Saturation field of competing exchange on the simplex-decorated hyperhoneycomb lattice, J = (1, 0.4, 0.8, −1)

Spins 1/2 sit on the infinite hyperhoneycomb lattice with every site replaced by a fully connected group of sites, one for each of its bonds. Its 3D cell has twelve sites (A1 to A8, B1 to B4), and B4(0,0,−1) is B4 shifted by (0,0,−1) cells. Each cell's 18 bonds form four symmetry classes:
class 1, J₁ = 1: A1–B1, A2–B2, A3–B1, A4–B3, A5–B3, A6–B4, A7–B2, A8–B4 (making three-site paths)
class 2, J₂ = 0.4: A1–A3, A2–A7, A4–A5, A6–A8 (making dimers)
class 3, J₃ = 0.8: B1–B3, B2–B4(0,0,−1) (making dimers)
class 4, J₄ = −1: A1–A2, A3–A7(0,1,0), A4–A6, A5–A8(−1,0,0) (making dimers)
H = Σ J Sᵢ·Sⱼ − h Σ Sᶻᵢ counts each bond once, with ħ = 1. Bound h*, the least h at which the fully polarized state is a ground state.

Bounds are rounded outwards (lower ones down, upper ones up). Gaps come from the printed bounds.

Let p₁, p₂, p₃, p₄ average the singlet projector Π = 1/4 − S·S by class, and n average ν = 1/2 − Sᶻ. A cell's energy exceeds the polarized state's by −8p₁ − 1.6 p₂ − 1.6 p₃ + 4p₄ + 12hn. Since 0 ≤ Πᵢⱼ ≤ νᵢ + νⱼ, and the antiferromagnetic couplings sum to 1.4 at A1 and 2.8 at B1, h* ≤ 2.8.

Give a magnon, or one flipped spin, the amplitudes u = 1, 1, 1, −1, −1, −1, 1, −1, −3, −3, 3, 3 on A1, A2, A3, A4, A5, A6, A7, A8, B1, B2, B3, B4 in every cell. A bond's Π is then (Δu)²/2, and by class Σ(Δu)² is 8 × 4² = 128, 0, 2 × 6² = 72 and 0. So h* ≥ (128 + 0.8 × 72)/(2 × 44) = 116/55 > 2.109.

This optimized state lies below the polarized one for h under its entry, by interval arithmetic.
state | h* ≥
one magnon, with Bloch phases (0°, 0°, 0°) per cell | 2.110
A search for compact bound states of two, three or four magnons found none that beats one magnon.

Spread the coefficients of −8p₁ − 1.6 p₂ − 1.6 p₃ + 4p₄ + 12hn over a cluster to make an operator W, perhaps with added terms whose weights cancel over equivalent places. If W ≥ 0, then summing its symmetry copies shows that no state lies below the polarized one, so h* ≤ h. Here is one of 12 clusters tried with tuned weights, the best trade-off of bound and simplicity in its size range:
I, B1 with its three neighbours and two further sites: B1, B3, A1, A3, A2, A7(0,1,0)
The table has the best h at which a search by Newton's method certified each, to 0.001, with the number of free weights in brackets.
cluster | sites | equal weights | tuned weights | added pair terms | added three-site terms | gap relative to 2.110 | seconds
I | 6 | 3.213 | 2.111 (2) | none free | none free | 0.047% | 0.6

At h = 2.12, number the sites of I from 1 to 6 and share out these weights evenly:
Π, class 1, total −8: −8 over 1–3, 1–4
Π, class 2, total −1.6: −1.6 over 3–4
Π, class 3, total −1.6: −1.6 over 1–2
Π, class 4, total 4: 4 over 3–5, 4–6
ν, A sites, total 16.96: 16.96 over 3, 4; 0 over 5, 6
ν, B sites, total 8.48: 6.88 over 1; 1.6 over 2
With 1 to 6 flipped spins, W's lowest levels are 0.019, 0.79, 1.6, 4.2, 12, 25. Interval Cholesky factorization proves W ≥ 0.018 outside the polarized state, where it vanishes, so h* ≤ 2.12. The table's 2.111 comes from a separate certificate at that h, with the weights tuned to seven decimals.

The best upper bound is the table's entry for I with tuned weights, whose certificate isn't printed. So 2.110 ≤ h* ≤ 2.111. The two sides are only 0.001 apart.